Choosing moments to bound the energy of a C₁₀H₆ anion with one square and two pentagons in the extended Hubbard model

The neutral parent is C₁₀H₆, with the SMILES C1=CC2=C3C=CC=C3C2=C1. Its 10 carbons, numbered in that order, have one π orbital each, and the 12 bonds are 1–2–…–10, 1–10, 3–9 and 4–8. The Hamiltonian is H = −t Σ hᵢⱼ + U Σ nᵢ↑nᵢ↓ + V Σ (nᵢ − 1)(nⱼ − 1), where hᵢⱼ = Σσ (c†ᵢσ cⱼσ + h.c.) hops along a bond. Here t = 1, U = 6 and V = 1.5 on the bonds, so energies are in units of t.

E₀ is the lowest energy of this finite lattice model with 11 π electrons. Which of 10 families of constraints raise a lower bound on it most?

Bounds are rounded outwards (lower ones down, upper ones up), and in the table of candidates, shares between 1.5% and 2% are rounded down. Unless stated otherwise, gaps and percentages come from the printed numbers.

The Hückel levels are −2.562, −1.732, −1 (twice), −0.414, 0, 1, 1.562, 1.732 and 2.414, so 11 free electrons leave an open shell, with one in the orbital at 0, at a total of −13.42. With the interaction, the best determinant found gives E₀ ≤ 0.163, and a Lanczos vector of spin 1/2 over 52,920 determinants gives E₀ ≤ −1.507. Their difference, 1.670, serves as the correlation energy.

A ground state chosen with total Sᶻ = ½ makes the matrix ⟨A†B⟩ positive semidefinite for A, B in any list of operators, and has ⟨A†(Σnᵢ − 11)⟩ = ⟨A†(Sᶻ − ½)⟩ = 0, so the least ⟨H⟩ under these conditions is a lower bound. The first list has 1, cᵢσ, nᵢ, nᵢ↑nᵢ↓, cᵢ↑cᵢ↓, the spins Sᵢ and their adjoints. Averaging over the four permutations of the atoms that preserve H leaves 183 unknown moments, and the bound is −8.587. No state has the optimal moments found. They make atom 1 empty, single and double with probabilities p₀ = 0.000, p₁ = 0.930 and p₂ = 0.070, for which Cauchy–Schwarz limits √(⟨h₁₂⟩² + ⟨h₁,₁₀⟩²) to √(8p₁)(√p₀ + √p₂) = 0.72, yet they have √(1.249² + 1.249²) = 1.77.

At atom 3 the equations of motion are
  [c₃↑, H] = −c₂↑ − c₄↑ − c₉↑ + 6n₃↓c₃↑ + φc₃↑,
  [n₃↓c₃↑, H] = 6n₃↓c₃↑ + φn₃↓c₃↑ − (n₃↓c₂↑ − S⁻₃c₂↓ + c†₂↓c₃↑c₃↓) − (n₃↓c₄↑ − S⁻₃c₄↓ + c†₄↓c₃↑c₃↓) − (n₃↓c₉↑ − S⁻₃c₉↓ + c†₉↓c₃↑c₃↓),
where φ = 1.5(n₂ − 1) + 1.5(n₄ − 1) + 1.5(n₉ − 1) is the potential of the other atoms.
They suggest some of these 10 candidates, each taken together with adjoints, spin-rotated images and i ↔ j:
- Hubbard operators: nᵢ↓cᵢ↑ on the 10 atoms
- bond hops: c†ᵢσ cⱼσ′ on the 12 bonds
- bond pairs: cᵢσ cⱼσ′ on the 12 bonds
- spin-dressed electrons: Sᶻᵢcⱼ↑ + S⁻ᵢcⱼ↓ on the 12 bonds
- pair-dressed holes: c†ⱼ↓cᵢ↑cᵢ↓ on the 12 bonds
- exchange operators: Sᵢ·Sⱼ on the 12 bonds
- spin twists: Sᵢ×Sⱼ on the 12 bonds
- distant pair dressings: c†ₖ↓cᵢ↑cᵢ↓ on the 16 pairs i, k two bonds apart
- distant pairs: cᵢσ cₖσ′ on the 16 pairs i, k two bonds apart
- three-site density matrices: ρ ⪰ 0 on the 18 connected triples

Each round tries every candidate left. The table gives the share of the remaining gap that it closes, and the best is kept. A row ends when its family is kept. We stop after six rounds. Figures for sets whose bounds aren't printed use unrounded values.

candidate | round 1 | round 2 | round 3 | round 4 | round 5 | round 6
Hubbard operators | 52% | 13% | 20% | 14%
bond hops | 68%
bond pairs | 33% | 9% | 3% | 0.2% | <0.1% | 0.1%
spin-dressed electrons | <0.1% | 18% | 29%
pair-dressed holes | 29% | 2% | 4% | 5% | 4%
exchange operators | 0% | 0.5% | 1% | 1% | 1% | 0.4%
spin twists | 0% | 1% | 11% | 1% | 1% | 1%
distant pair dressings | 4% | <0.1% | <0.1% | 2% | 3% | 4%
distant pairs | 0% | 1.6% | 5% | 0.2% | 0.1% | 0.2%
three-site density matrices | 66% | 24%

round | added | moments | largest block | seconds for the kept set | E₀ ≥ | gap/correlation energy
1 | bond hops | 596 | 21 | 0.4 | −3.803 | 137%
2 | three-site density matrices | 1276 | 21 | 1.3 | −3.250 | 104%
3 | spin-dressed electrons | 1446 | 21 | 1.8 | −2.753 | 75%
4 | Hubbard operators | 1536 | 21 | 2.3 | −2.577 | 64%
5 | pair-dressed holes | 1957 | 21 | 3.1 | −2.535 | 62%
6 | distant pair dressings | 2913 | 26 | 8.5 | −2.497 | 59%

The spin-dressed electrons work together with the bond hops: they raise the bound by 0.002 in round 1, but by 0.417 in round 2. Once the bond hops are in, the gain from three-site density matrices falls from 4.674 to 0.553. Leaving one family out of the final set multiplies its gap by 1.21 (bond hops), 1.35 (three-site density matrices), 1.32 (spin-dressed electrons), 1.15 (Hubbard operators), 1.05 (pair-dressed holes) and 1.04 (distant pair dressings).

Here are some uncertified moments of the optima found, beside the symmetry-averaged trial state's. Some spin correlations are left out.

moment | round 1 | round 2 | round 6 | trial state
⟨n₁⟩ | 1.099 | 1.091 | 1.083 | 1.080
⟨n₂⟩ | 1.105 | 1.106 | 1.101 | 1.109
⟨n₃⟩ | 1.095 | 1.099 | 1.107 | 1.101
⟨n₁↑n₁↓⟩ | 0.151 | 0.164 | 0.161 | 0.155
⟨n₂↑n₂↓⟩ | 0.151 | 0.177 | 0.176 | 0.181
⟨n₃↑n₃↓⟩ | 0.160 | 0.187 | 0.206 | 0.191
⟨h₁₂⟩ | 1.028 | 1.061 | 1.012 | 0.972
⟨h₂₃⟩ | 0.966 | 1.081 | 1.043 | 1.079
⟨h₃₄⟩ | 0.921 | 0.888 | 0.753 | 0.682
⟨h₃₉⟩ | 0.959 | 0.915 | 0.798 | 0.640
⟨S₁·S₂⟩ | – | −0.309 | −0.293 | −0.277
⟨S₂·S₃⟩ | – | −0.287 | −0.282 | −0.313
⟨S₃·S₄⟩ | – | −0.214 | −0.110 | −0.081
⟨S₃·S₉⟩ | – | −0.210 | −0.130 | −0.056

The mean occupations per one-electron orbital, each rounded on its own, are:

level | round 1 | round 2 | round 6 | trial state
−2.562 | 1.862 | 1.922 | 1.919 | 1.892
−1.732 | 1.937 | 1.927 | 1.876 | 1.822
−1.000 | 1.843 | 1.895 | 1.857 | 1.795
−0.414 | 1.502 | 1.611 | 1.575 | 1.741
0.000 | 1.502 | 1.339 | 1.140 | 1.033
1.000 | 0.288 | 0.233 | 0.251 | 0.299
1.562 | 0.080 | 0.070 | 0.211 | 0.232
1.732 | 0.099 | 0.085 | 0.187 | 0.205
2.414 | 0.046 | 0.021 | 0.128 | 0.185

With the multipliers checked in interval arithmetic, the families kept give −2.497 ≤ E₀ ≤ −1.507. For other values of V, here is the bracket with the first list and Hubbard operators, and the share of it that one more family closes.

V | 0 | 0.75 | 3 | 6
E₀ ≤ | −0.421 | −0.887 | −4.042 | −22.743
E₀ ≥ | −1.922 | −3.243 | −10.493 | −31.685
bond hops | 0% | 26% | 56% | 37%
bond pairs | 0% | 0% | 0% | 6%
spin-dressed electrons | 50% | 26% | 2% | 2%
pair-dressed holes | 3% | 2% | 1% | 4%
exchange operators | 0% | 0% | 0% | 0%
spin twists | 0% | 0% | 0% | 0%
distant pair dressings | 5% | 9% | 2% | 4%
distant pairs | 0% | 0% | 0% | 0%
three-site density matrices | 38% | 53% | 39% | 65%